Ising model on the trillium lattice: how to share the energy among clusters

The infinite trillium lattice has sites (2,1,−1), (0,0,0), (−1,2,1), (1,−1,2), repeated with periods (4,0,0), (0,4,0) and (0,0,4), with metric R² = x² + y² + z². Each site has a spin σ = ±1, and H = Σ J σᵢσⱼ − Σ h σᵢ, counting each pair once, with couplings labelled by symmetry class.

class | R² | example | pairs per site
1 | 6 | (2,1,−1) to (0,0,0) | 3
2 | 14 | (0,0,0) to (3,2,1) | 6
3 | 16 | (0,0,0) to (4,0,0) | 3
4 | 22 | (0,0,0) to (−3,3,2) | 3

Bound the ground-state energy per site, E₀, for (J₁, J₂, J₃, J₄, h) = (12, 5, 2, 2, 11), (5, 1, 2, 1, 36) and (12, 4, −3, −3, 34).

With spatial averages M = ⟨σ⟩ and C = ⟨σᵢσⱼ⟩, the energy per site is E = 3J₁C₁ + 6J₂C₂ + 3J₃C₃ + 3J₄C₄ − hM. If a cluster's energy ε averages to E over its symmetry images, then E₀ ≥ min ε. Equal shares divide each coefficient by the number of such terms in the cluster. Optimized shares, from a linear program, move weight between terms that are congruent under the lattice's symmetries. Consistent marginals also allow differences of congruent products that are not in H, which average to zero too. Every bound is checked exactly on all states. The clusters need not be nested, and a site's letter also stands for its value.

sites | cluster | terms in M, C₁, C₂, C₃, C₄ | states up to symmetry
6 | a (3,2,−3), b (1,−1,−2), c (1,3,−2), d (0,0,0), e (4,0,0), f (3,2,1) | 6, 3, 6, 3, 3 | 16
7 | a (1,−1,−2), b (−2,1,−1), c (2,1,−1), d (0,0,0), e (−1,−2,1), f (−1,2,1), g (1,−1,2) | 7, 9, 6, 3, 3 | 32
9 | a (−1,2,−3), b (−2,1,−1), c (2,1,−1), d (−4,0,0), e (0,0,0), f (0,4,0), g (−1,−2,1), k (−1,2,1), l (−2,1,3) | 9, 9, 12, 6, 3 | 104
12 | a (−1,−2,−3), b (−1,2,−3), c (−2,1,−1), d (2,1,−1), e (−4,0,0), f (0,0,0), g (−4,4,0), k (0,4,0), l (−1,−2,1), m (−1,2,1), o (−2,1,3), p (2,1,3) | 12, 9, 18, 12, 9 | 752

The 7-site cluster can be checked by hand. The table below lists its states up to symmetry, with their sums of the terms in M, C₁, C₂, C₃, C₄, and their energies.
For (12, 5, 2, 2, 11), equal shares for (M, C₁, C₂, C₃, C₄) are (−11/7, 4, 5, 2, 2), which gives ε₁ ≥ −137/7. Adding (11/56)(a + b + c + e + f + g) − (33/28)d − (11/12)(ac + bf + eg) + (11/24)(ad + bd + cd + de + df + dg), which averages to 0, gives ε₁′ ≥ −18.
For (5, 1, 2, 1, 36), equal shares are (−36/7, 5/3, 1, 2, 1), which gives ε₂ ≥ −110/7. Adding (1/56)(a + b + c + e + f + g) − (3/28)d + (1/12)(ac + bf + eg) − (1/24)(ad + bd + cd + de + df + dg), which averages to 0, gives ε₂′ ≥ −15.
For (12, 4, −3, −3, 34), equal shares are (−34/7, 4, 4, −3, −3), which gives ε₃ ≥ −216/7. Adding (1/42)(a + b + c + e + f + g) − (1/7)d − (1/9)(ac + bf + eg) + (1/18)(ad + bd + cd + de + df + dg), which averages to 0, gives ε₃′ ≥ −92/3.

abcdefg | sums of its terms | 7ε₁ | 6ε₁′ | 21ε₂ | 2ε₂′ | 7ε₃ | 9ε₃′
+++++++ | 7, 9, 6, 3, 3 | 469 | 402 | −126 | −12 | 56 | 72
++++++− | 5, 5, 2, 1, 1 | 183 | 160 | −260 | −25 | −16 | −20
+++++−− | 3, 1, 2, −1, −1 | 37 | 38 | −310 | −30 | 24 | 32
++++−+− | 3, 5, −2, −1, −1 | 9 | −8 | −254 | −24 | 24 | 28
++++−−+ | 3, 1, −2, 3, −1 | −47 | −34 | −226 | −22 | −172 | −220
++++−−− | 1, 1, −2, 1, −3 | −81 | −82 | −136 | −13 | −20 | −28
+++−+++ | 5, −3, 6, 3, 3 | 155 | 114 | −330 | −30 | −212 | −276
+++−++− | 3, −3, 2, 1, 1 | −19 | −21 | −324 | −30 | −172 | −222
+++−+−− | 1, −3, 2, −1, −1 | −53 | −36 | −234 | −22 | −20 | −24
+++−−+− | 1, 1, −2, −1, −1 | −81 | −82 | −178 | −16 | −20 | −28
+++−−−+ | 1, −3, −2, 3, −1 | −137 | −108 | −150 | −14 | −216 | −276
+++−−−− | −1, 1, −2, 1, −3 | −59 | −49 | 80 | 8 | 48 | 62
++−++−− | 1, −3, 6, −3, −3 | 31 | 36 | −276 | −27 | 176 | 228
++−+−++ | 3, 1, −2, −1, 3 | −47 | −34 | −310 | −30 | −172 | −220
++−+−+− | 1, 1, −2, −3, 1 | −81 | −82 | −220 | −21 | −20 | −28
++−+−−+ | 1, −3, −2, 1, 1 | −137 | −108 | −192 | −19 | −216 | −276
++−+−−− | −1, −3, 2, −1, −1 | −31 | −36 | −18 | −2 | 48 | 60
++−−+−− | −1, −3, 6, −3, −3 | 53 | 69 | −60 | −6 | 244 | 318
++−−−++ | 1, −3, −2, −1, 3 | −137 | −108 | −234 | −22 | −216 | −276
++−−−+− | −1, 1, −2, −3, 1 | −59 | −49 | −4 | 0 | 48 | 62
++−−−−+ | −1, −3, −2, 1, 1 | −115 | −75 | 24 | 2 | −148 | −186
++−−−−− | −3, 1, 2, −1, −1 | 103 | 104 | 338 | 32 | 228 | 296
+−++−−− | −1, 1, −2, −1, −1 | −59 | −82 | 38 | 4 | 48 | 56
+−+−−−− | −3, 5, −2, −1, −1 | 75 | 58 | 394 | 38 | 228 | 292
+−−+−+− | −1, −3, −2, −1, 3 | −115 | −108 | −18 | −2 | −148 | −192
+−−+−−+ | −1, −3, −2, 3, −1 | −115 | −108 | 66 | 6 | −148 | −192
+−−+−−− | −3, −3, 2, 1, 1 | 47 | 12 | 324 | 31 | 32 | 36
+−−−−+− | −3, 1, −2, −1, 3 | 19 | 32 | 338 | 32 | 32 | 44
+−−−−−+ | −3, 1, −2, 3, −1 | 19 | 32 | 422 | 40 | 32 | 44
+−−−−−− | −5, 5, 2, 1, 1 | 293 | 259 | 820 | 78 | 324 | 418
−−−+−−− | −5, −3, 6, 3, 3 | 265 | 180 | 750 | 72 | 128 | 156
−−−−−−− | −7, 9, 6, 3, 3 | 623 | 534 | 1386 | 132 | 532 | 684

For (12, 5, 2, 2, 11), take σ = −1 only where y ≡ 1 mod 2 (4-site cell). Its moments (M, C₁, C₂, C₃, C₄) are (0, −1/3, −1/3, 1, −1/3), so E₀ ≤ −18. The table gives a lowest state of each cluster under equal shares, and its lower bounds. Gaps, in brackets, are relative to the ordering energy (a uniformly random configuration’s energy minus this one’s), 18. Consistent marginals gain nothing over optimized shares on these clusters. An entry “same” repeats the bound to its left.

sites | lowest state | equal | optimized
6 | ++−−−+ | −42 (133%) | same
7 | +++−−−+ | −137/7 (8.7%) | −18
9 | +++−−−+−+ | −209/9 (29%) | −22 (22%)
12 | ++−++−+−++−+ | −89/3 (65%) | −22 (22%)

So E₀ = −18. On 7 sites equal shares pick +++−−−+, which, averaged over the cluster's symmetries, gives ⟨d⟩ = −1 but ⟨a⟩ = 1/3, although these are congruent.

For (5, 1, 2, 1, 36), take σ = −1 only where 2x + 2y + z ≡ 0, 1, 11 mod 12 (12-site cell). Its moments are (1/2, 0, 1/3, 0, 1/3), so E₀ ≤ −15. Gaps, in brackets, are relative to the ordering energy, 15. Consistent marginals gain nothing over optimized shares on these clusters.

sites | lowest state | equal | optimized
6 | +++−+− | −18 (20%) | same
7 | +++−+++ | −110/7 (4.8%) | −15
9 | ++++−++−+ | −22 (47%) | −46/3 (2.2%)
12 | +++++−+++−++ | −70/3 (56%) | −46/3 (2.2%)

So E₀ = −15. On 7 sites equal shares pick +++−+++, which gives ⟨ad⟩ = −1 but ⟨ac⟩ = 1.

For (12, 4, −3, −3, 34), take σ = −1 only where z ≡ 0 mod 3 (12-site cell). Its moments are (1/3, −1/3, 1/9, 5/9, 5/9), so E₀ ≤ −92/3. Gaps, in brackets, are relative to the ordering energy, 92/3. Consistent marginals gain nothing over optimized shares on these clusters.

sites | lowest state | equal | optimized
6 | ++−−−+ | −50 (63%) | same
7 | +++−−−+ | −216/7 (0.62%) | −92/3
9 | +−++−−++− | −394/9 (43%) | −112/3 (22%)
12 | ++−++−+−++−+ | −50 (63%) | −112/3 (22%)

So E₀ = −92/3.

The linear programs for the two largest clusters took 0.05 s on 9 sites and 0.2 s on 12 sites.